Grand potential of free fermions on the square lattice with axial second neighbours at T = 1

The infinite square lattice with axial second neighbours has a site at each integer (r₁,r₂). Bonds join sites that differ by (1,0), (0,1) or (2,0). Spinless fermions hop with the one-particle matrix h, whose elements are −1 on every bond, at zero chemical potential. With Boltzmann's constant 1, bound W = −T ln 2 − Ω, where Ω is the grand potential per site.

Bounds are rounded outwards (lower ones down, upper ones up), and the gaps between them come from the printed numbers.

Over h's eigenvalues ε, Ω = ⟨ε⟩/2 − T⟨ln 2cosh(ε/2T)⟩. So W is the mean of g(x) = ln cosh((1/2)√x) over the spectrum of x = h². As a sum of T ln(1 + x/ν²) over Matsubara frequencies ν, g has derivatives of alternating sign. The largest absolute row sum of h is 6, so x ≤ 36.

Summing the squares in a row of hᵏ gives the diagonal of h²ᵏ.
h²: 6×1² = 6; h⁴: 6² + 12×2² + 6×1² = 90; h⁶: 6×15² + 9×6² + 2×4² + 20×3² + 4×1² = 1890; h⁸: 90² + 2×52² + 10×48² + 2×34² + 2×29² + 2×28² + 2×24² + 4×16² + 16×12² + 2×8² + 10×6² + 14×4² + 4×1² = 47306.

For k = 0, 1, …, the moments mₖ = ⟨xᵏ⟩ begin 1, 6, 90, 1890, 47306, 1309896, 38555946, 1179674782. The means of (36 − x)xᵏ begin 30, 126, 1350, 20734, 393120, 8600310.

A Gauss, Radau or Lobatto rule replaces the spectrum by a few weighted nodes with the same moments up to order K, fixing none, one or both ends of x's range as nodes. The others are the roots of a polynomial that is orthogonal under the weight which vanishes at those ends. The rule integrates a Hermite interpolant of g, whose remainder has one sign, so rules with a node at 0 give lower bounds and the others upper bounds.
K = 1: Lobatto gives (5/6) g(0) + (1/6) g(36), so W ≥ 0.384.
   Gauss gives g(6), so W ≤ 0.615.
K = 2: Radau gives (3/5) g(0) + (2/5) g(15), so W ≥ 0.505.
   Radau gives (50/53) g(21/5) + (3/53) g(36) ≈ 0.427 + 0.131, so W ≤ 0.558.
K = 3: Lobatto gives (38/75) g(0) + (686/1475) g(75/7) + (5/177) g(36) ≈ 0 + 0.456 + 0.065, so W ≥ 0.521.
   Gauss, from the roots of x² − 25x + 60, gives 0.8313 g((25 − √385)/2) + 0.1687 g((25 + √385)/2) ≈ 0.253 + 0.283, so W ≤ 0.536.
K = 4: Radau, from the roots of 135x² − 4739x + 28560, gives 0.42983 g(0) + 0.48905 g(7.728) + 0.081120 g(27.38) ≈ 0 + 0.3702 + 0.1564, so W ≥ 0.5266.
   Radau, from the roots of 513x² − 9415x + 16458, gives 0.7443 g(1.957) + 0.23775 g(16.396) + 0.01793 g(36) ≈ 0.1689 + 0.3207 + 0.0414, so W ≤ 0.5310.
K = 5: Lobatto, from the roots of 197496x² − 5385555x + 25203311, gives 0.3793 g(0) + 0.48388 g(6.000) + 0.12416 g(21.27) + 0.012663 g(36) ≈ 0 + 0.2973 + 0.2015 + 0.0292, so W ≥ 0.5280.
   Gauss, from the roots of 73656x³ − 3248721x² + 32160401x − 39787356, gives 0.6623 g(1.440) + 0.2895 g(12.39) + 0.04819 g(30.27) ≈ 0.1127 + 0.3173 + 0.0994, so W ≤ 0.5294.

Gaps are relative to the last row's midpoint, W ≈ 0.529, and some odd K are skipped.
K | W ≥ | W ≤ | gap/W
6 | 0.52853 | 0.52896 | 0.081%
7 | 0.52866 | 0.52881 | 0.028%
8 | 0.528709 | 0.528754 | 0.0085%
10 | 0.5287283 | 0.5287333 | 0.00095%
12 | 0.52873044 | 0.52873101 | 0.00011%
13 | 0.52873062 | 0.52873083 | 4.0×10⁻⁵%
These rules and 20 exact moments took 0.08 s. The high-temperature series begins 3/4 − 15/32 + 21/32 − 57443/46080 ≈ −0.3091, with growing terms from the second on. At K = 8, knowing only x ≤ 72 gives W ≤ 0.528779, and having no ceiling W ≤ 0.528801, which multiply the gap by 1.6 and 2.0.

The derivatives of ½√x tanh(√x/2T) and of √x alternate too. At K = 13, the first gives the energy −0.8212472 ≤ ⟨H − μN⟩ ≤ −0.8212445 per site, hence for the entropy s = (⟨H − μN⟩ − Ω)/T, 0.4006306 ≤ s ≤ 0.4006336. The second gives −1.007 ≤ Ω ≤ −0.977 at T = 0.